A dodecomino in the magnetic field B = 2

· · ■ · ·
■ ■ ■ ■ ■
■ ■ ■ · ·
■ ■ ■ · ·

These unit squares have the origin at the picture's lower left corner. Bound the lowest eigenvalue λ₁ of the continuum (−i∇ − A)², with curl A = B and hard walls.

Bounds, including that on |A|, are rounded outwards (lower ones down, upper ones up). Percentages come from the printed bounds.

The flux is 2×12/2π = 3.82 quanta. Take A = B(0.1x − 0.6y + 0.9, 0.4x − 0.1y − 0.6).

hull corner | A/B | squared
(0, 3) | (−0.9, −0.9) | 1.62
(0, 0) | (0.9, −0.6) | 1.17
(3, 0) | (1.2, 0.6) | 1.8
(5, 2) | (0.2, 1.2) | 1.48
(5, 3) | (−0.4, 1.1) | 1.37
(3, 4) | (−1.2, 0.2) | 1.48
(2, 4) | (−1.3, −0.2) | 1.73

So |A| ≤ 1.35B, and by the triangle inequality no √λₙ moves faster than 1.35 per unit of B. If the bound so carried for level n exceeds Ritz value n − 1, Lehmann–Goerisch restores tight lower bounds below n. Each step thus spends at least one level. At B = 0, where Lehmann–Goerisch starts the chain from Liu's bound on a higher level, 2.1371 ≤ λ₁ ≤ 2.1373. Each row carries one bound to the next field, checks it against the Ritz value below it, and encloses λ₁ there.

at the old B | new B | carried bound | Ritz | λ₁
λ₃₃ ≥ 43.78 | 0.02 | (√43.78 − 0.027)² ≥ 43.42 | λ₃₂ ≤ 42.29 | 2.137 to 2.138
λ₃₀ ≥ 40.64 | 0.04 | (√40.64 − 0.027)² ≥ 40.29 | λ₂₉ ≤ 39.42 | 2.137 to 2.138
λ₂₇ ≥ 37.93 | 0.12 | (√37.93 − 0.108)² ≥ 36.61 | λ₂₆ ≤ 36.04 | 2.139 to 2.140
λ₂₆ ≥ 35.70 | 0.14 | (√35.70 − 0.027)² ≥ 35.37 | λ₂₅ ≤ 34.92 | 2.140 to 2.141
λ₂₅ ≥ 34.53 | 0.2 | (√34.53 − 0.081)² ≥ 33.58 | λ₂₄ ≤ 32.89 | 2.143 to 2.144
λ₂₄ ≥ 32.60 | 0.22 | (√32.60 − 0.027)² ≥ 32.29 | λ₂₃ ≤ 31.70 | 2.144 to 2.145
λ₂₃ ≥ 31.43 | 0.28 | (√31.43 − 0.081)² ≥ 30.52 | λ₂₂ ≤ 30.13 | 2.148 to 2.149
λ₂₂ ≥ 29.83 | 0.3 | (√29.83 − 0.027)² ≥ 29.53 | λ₂₁ ≤ 28.99 | 2.150 to 2.151
λ₂₀ ≥ 28.27 | 0.34 | (√28.27 − 0.054)² ≥ 27.69 | λ₁₉ ≤ 27.32 | 2.154 to 2.155
λ₁₉ ≥ 27.17 | 0.4 | (√27.17 − 0.081)² ≥ 26.33 | λ₁₈ ≤ 25.95 | 2.160 to 2.161
λ₁₈ ≥ 25.81 | 0.5 | (√25.81 − 0.135)² ≥ 24.45 | λ₁₇ ≤ 24.25 | 2.173 to 2.174
λ₁₇ ≥ 24.07 | 0.6 | (√24.07 − 0.135)² ≥ 22.76 | λ₁₆ ≤ 22.39 | 2.189 to 2.191
λ₁₆ ≥ 22.31 | 0.68 | (√22.31 − 0.108)² ≥ 21.30 | λ₁₅ ≤ 21.08 | 2.204 to 2.205
λ₁₅ ≥ 21.01 | 0.8 | (√21.01 − 0.162)² ≥ 19.55 | λ₁₄ ≤ 19.29 | 2.230 to 2.231
λ₁₃ ≥ 19.09 | 0.86 | (√19.09 − 0.081)² ≥ 18.38 | λ₁₂ ≤ 18.26 | 2.245 to 2.246
λ₁₂ ≥ 18.20 | 1 | (√18.20 − 0.189)² ≥ 16.62 | λ₁₁ ≤ 16.50 | 2.282 to 2.283
λ₁₁ ≥ 16.43 | 1.08 | (√16.43 − 0.108)² ≥ 15.56 | λ₁₀ ≤ 15.38 | 2.306 to 2.307
λ₁₀ ≥ 15.28 | 1.24 | (√15.28 − 0.216)² ≥ 13.63 | λ₉ ≤ 13.46 | 2.359 to 2.361
λ₉ ≥ 13.41 | 1.3 | (√13.41 − 0.081)² ≥ 12.82 | λ₈ ≤ 12.68 | 2.381 to 2.382
λ₈ ≥ 12.63 | 1.36 | (√12.63 − 0.081)² ≥ 12.06 | λ₇ ≤ 11.83 | 2.404 to 2.405
λ₇ ≥ 11.80 | 1.4 | (√11.80 − 0.054)² ≥ 11.43 | λ₆ ≤ 11.29 | 2.419 to 2.421
λ₆ ≥ 11.26 | 1.62 | (√11.26 − 0.297)² ≥ 9.354 | λ₅ ≤ 9.254 | 2.513 to 2.514
λ₅ ≥ 9.173 | 1.8 | (√9.173 − 0.243)² ≥ 7.760 | λ₄ ≤ 7.561 | 2.598 to 2.599
λ₄ ≥ 7.556 | 1.96 | (√7.556 − 0.216)² ≥ 6.415 | λ₃ ≤ 6.311 | 2.680 to 2.682
λ₃ ≥ 6.268 | 2 | (√6.268 − 0.054)² ≥ 6.000 | λ₂ ≤ 4.226 | 2.70246 to 2.70257

After 25 steps with 1426 quintic functions (14 s), 2.70246 ≤ λ₁ ≤ 2.70257, a width of 0.019% of the magnetic shift, which is about 2.70257 − 2.1371 = 0.56547. Also 4.224 ≤ λ₂ ≤ 4.226. The Landau bound λ₁ ≥ B reaches 74% of λ₁, and the diamagnetic bound, which is the field-free 2.1371, reaches 79%. Uncertified, the field-free state has the position covariance C ≈ [0.312, 0.024; 0.024, 0.311], so its shift B² det C/tr C ≈ 0.619 in the best linear gauge is 1.09 times the true one.